Casimir bounds for Mn₁₄ as a hexacapped hexagonal bipyramid

All 14 sites are Mn³⁺ (s = 2). H = Σ J Sᵢ·Sⱼ over 36 bonds (model values, cm⁻¹):
J = 12 on 1–2, 1–6, 2–3, 3–4, 4–5, 5–6
J = 10 on 1–13, 1–14, 2–13, 2–14, 3–13, 3–14, 4–13, 4–14, 5–13, 5–14, 6–13, 6–14
J = 4 on 7–13, 8–14, 9–13, 10–14, 11–13, 12–14
J = −4 on 1–7, 1–12, 2–7, 2–8, 3–8, 3–9, 4–9, 4–10, 5–10, 5–11, 6–11, 6–12
Bound E₀, the lowest of its 6.1×10⁹ energies, by splitting H into solvable pieces.

Bounds are rounded outwards (lower ones down, upper ones up). Gaps, the slack and its shares come from the printed numbers.

If H is a sum of pieces, E₀ is at least the sum of their lowest eigenvalues. S(A) sums the spins on the sites A, so S(A)² = Σ s(s+1) + 2Σ Sᵢ·Sⱼ. Two such spins of sizes a and b, coupled to c (written a ⊗ b → c), have S(A)·S(B) = [c(c+1) − a(a+1) − b(b+1)]/2. Images are under the 12 symmetries generated by (2 6)(3 5)(7 12)(8 11)(9 10)(13 14) and (1 2)(3 6)(4 5)(8 12)(9 11).

Minimizing each bond, E₀ ≥ −6×12×2×(2 + 1) − 12×4×2×2 − 12×10×2×(2 + 1) − 6×4×2×(2 + 1) = −1488. That would need S₁₃·S(1…7,9,11) = −9×6 = −54, below its minimum −38.

A star is a site with some of its neighbours. A linear program shares the couplings among stars:
  4 S₁₃·S(1…7,9,11) ≥ −4×2×(18 + 1) = −152; likewise S₁₄·S(1…6,8,10,12)
  6 S₁·S(2,6,13,14) ≥ −6×2×(8 + 1) = −108 [6 images]
  −4 S₁·S₇ ≥ −4×2×2 = −16 [12 images]
Pairs in several pieces get their full J: 2×6 = 12 on 1–2; 6 + 4 = 10 on 1–13 (and pairs equivalent by symmetry). So E₀ ≥ −2×152 − 6×108 − 12×16 = −1144. No weights do better: ⟨Sᵢ·Sⱼ⟩ = −14/3 on 1–2; 4 on 1–7; −13/3 on 1–13; −4 on 7–13 (and images) obeys all such inequalities at this energy. But it makes S(1,2,13)² = 18 + 2×(−14/3 − 2×13/3) = −26/3, below its minimum 0.

Adding triangles and tetrahedra:
  4 S₁₃·S(7,9,11) ≥ −4×2×(6 + 1) = −56; likewise S₁₄·S(8,10,12)
  S₁·S(2,6) ≥ −2×(4 + 1) = −10; likewise S₂·S(1,3), S₃·S(2,4), S₄·S(3,5), S₅·S(4,6) and S₆·S(1,5)
  5 S(1,2,13)² ≥ 0; likewise S(1,6,14)², S(2,3,14)², S(3,4,13)², S(4,5,14)² and S(5,6,13)²
  −4 S₁·S₇ ≥ −4×2×2 = −16 [12 images]
Pairs in several pieces get their full J: 10 + 2×1 = 12 on 1–2 (and pairs equivalent by symmetry). Subtract the squares' s(s+1) terms, 90×6 = 540. So E₀ ≥ −2×56 − 6×10 − 12×16 − 540 = −904. Bicliques such as S(13,14)·S(1…6) gain nothing.

S(A)², S(B)² and S(A)·S(B) commute, so mixed pieces are solvable too, bonded or not:
  4 S₁₃·S(1…7,9,11) + 0.325 S(1…7,9,11)² is least at 2 ⊗ 12 → 10: 4×(−26) + 0.325×156 = −53.3 [2 images]
  4.65 S₁₃·S(1…6) + 0.725 S(1…6)² is least at 2 ⊗ 6 → 4: 4.65×(−14) + 0.725×42 = −34.65 [2 images]
  −1.35 S₁·S(3,4,5,13) + 0.45 S(3,4,5,13)² is least at 2 ⊗ 3 → 5: −1.35×6 + 0.45×12 = −2.7 [12 images]
  −0.65 S₇·S(1,2,3,4) + 0.15 S(1,2,3,4)² is least at 2 ⊗ 4 → 6: −0.65×8 + 0.15×20 = −2.2 [12 images]
  −3.35 S₇·S(1,2) + 1.2 S(1,2)² is least at 2 ⊗ 2 → 4: −3.35×4 + 1.2×6 = −6.2 [6 images]
  −1.8 S₁·S₃ ≥ −1.8×2×2 = −7.2; likewise S₁·S₅, S₂·S₄, S₂·S₆, S₃·S₅ and S₄·S₆
  −0.65 S₇·S₉ ≥ −0.65×2×2 = −2.6; likewise S₇·S₁₁, S₈·S₁₀, S₈·S₁₂, S₉·S₁₁ and S₁₀·S₁₂
Pairs in several pieces get their full J: 2.4 + 2×1.45 + 4×0.9 + 2×0.65 + 6×0.3 = 12 on 1–2; 2×1.45 + 2×0.9 + 2×0.65 + 4×0.3 − 4×1.35 − 1.8 = 0 on 1–3; 2×1.45 + 2×0.65 + 4×0.3 − 4×1.35 = 0 on 1–4; 0.65 − 2×0.65 − 3.35 = −4 on 1–7; 0.65 − 0.65 = 0 on 1–8, 1–9, 7–9; 4.65 + 4 + 3×0.9 − 1.35 = 10 on 1–13 (and pairs equivalent by symmetry). Subtract the squares' s(s+1) terms, 57.75×6 = 346.5. So E₀ ≥ −2×53.3 − 2×34.65 − 12×2.7 − 12×2.2 − 6×6.2 − 6×7.2 − 6×2.6 − 346.5 = −677.2.

Any state's mean energy bounds E₀ from above. A collinear state with 13, 14 down frustrates 1–2, 1–6, 2–3, 3–4, 4–5, 5–6 and gives −12×40 − 18×16 + 6×48 = −480. In a coupled state Sᵢ acts as gᵢS(A) (projection theorem), with g = 1 at first. Joining A to B adds the energy K times the product S(A)·S(B), where K = Σ J gᵢgⱼ over the bonds between them:
  Align S(1,3,5) to 6: g = 1/3.
  Align S(2,4,6) to 6: g = 1/3.
  Align S(7,9,11) to 6: g = 1/3.
  Align S(8,10,12) to 6: g = 1/3.
  S(1,3,5) with S(2,4,6), 6 ⊗ 6 → 7: product (56 − 42 − 42)/2 = −14, K = 6×12×(1/3)×(1/3) = 8, energy −112; g scales by 1/2 and 1/2.
  S(1…6) with S(7,9,11), 7 ⊗ 6 → 13: product (182 − 56 − 42)/2 = 42, K = −6×4×(1/6)×(1/3) = −4/3, energy −56; g scales by (56 + 42)/182 = 7/13 and 6/13.
  S(1…7,9,11) with S₁₃, 13 ⊗ 2 → 11: product (132 − 182 − 6)/2 = −28, K = 6×10×(7/78) + 3×4×(2/13) = 94/13, energy −2632/13; g scales by (182 − 28)/132 = 7/6 and −1/6.
  S(1…7,9,11,13) with S(8,10,12), 11 ⊗ 6 → 17: product (306 − 132 − 42)/2 = 66, K = −6×4×(49/468)×(1/3) = −98/117, energy −2156/39; g scales by (132 + 66)/306 = 11/17 and 6/17.
  S(1…13) with S₁₄, 17 ⊗ 2 → 15: product (240 − 306 − 6)/2 = −36, K = 6×10×(539/7956) + 3×4×(2/17) = 3631/663, energy −43572/221.
So E₀ ≤ −112 − 56 − 2632/13 − 2156/39 − 43572/221 = −31768/51, with S = 15.

method | certified E₀ | relative gap to −635.86
36 bonds | ≥ −1488.00 | 134%
+ 1370 stars | ≥ −1144.00 | 80%
+ 36 triangles and tetrahedra | ≥ −904.00 | 42%
+ 129 bicliques | ≥ −904.00 | 42%
46 pieces as above | ≥ −677.20 | 6.5%
best mixed pieces found on pairs, ≤ 6 connected sites, stars or bicliques (0.3 s) | ≥ −676.90 | 6.5%
SDP, ⟨O†O⟩ ≥ 0 for O linear in the spins (13 moments, <0.1 s) | ≥ −870.01 | 37%
SDP, O quadratic (412 moments, 0.6 s) | ≥ −641.77 | 0.93%
collinear | ≤ −480.00 | 25%
coupled | ≤ −622.90 | 2.0%
matrix-product state (80 multiplets kept, S = 14, 6 s) | ≤ −635.86 | 0

Uncertified ⟨Sᵢ·Sⱼ⟩, averaged over images, in the matrix-product state (coupled state in brackets): −2.42 (−1.56) on 1–2, 1.99 (2.32) on 1–7, −2.23 (−2.48) on 1–13, −4.12 (−4.27) on 7–13. The last split's slack, −635.86 + 677.2 = 41.34, divides among its pieces by how far their means in that state (from unrounded correlations) exceed their minima:
piece | mean | minimum | share with images
−1.35 S₁·S(3,4,5,13) + 0.45 S(3,4,5,13)² | −1.04 | −2.7 | 48%
−3.35 S₇·S(1,2) + 1.2 S(1,2)² | −4.72 | −6.2 | 21%
4.65 S₁₃·S(1…6) + 0.725 S(1…6)² | −31.6 | −34.65 | 15%
−0.65 S₇·S(1,2,3,4) + 0.15 S(1,2,3,4)² | −1.94 | −2.2 | 8%
−1.8 S₁·S₃ | −6.88 | −7.2 | 5%
4 S₁₃·S(1…7,9,11) + 0.325 S(1…7,9,11)² | −52.63 | −53.3 | 3%
−0.65 S₇·S₉ | −2.59 | −2.6 | <0.5%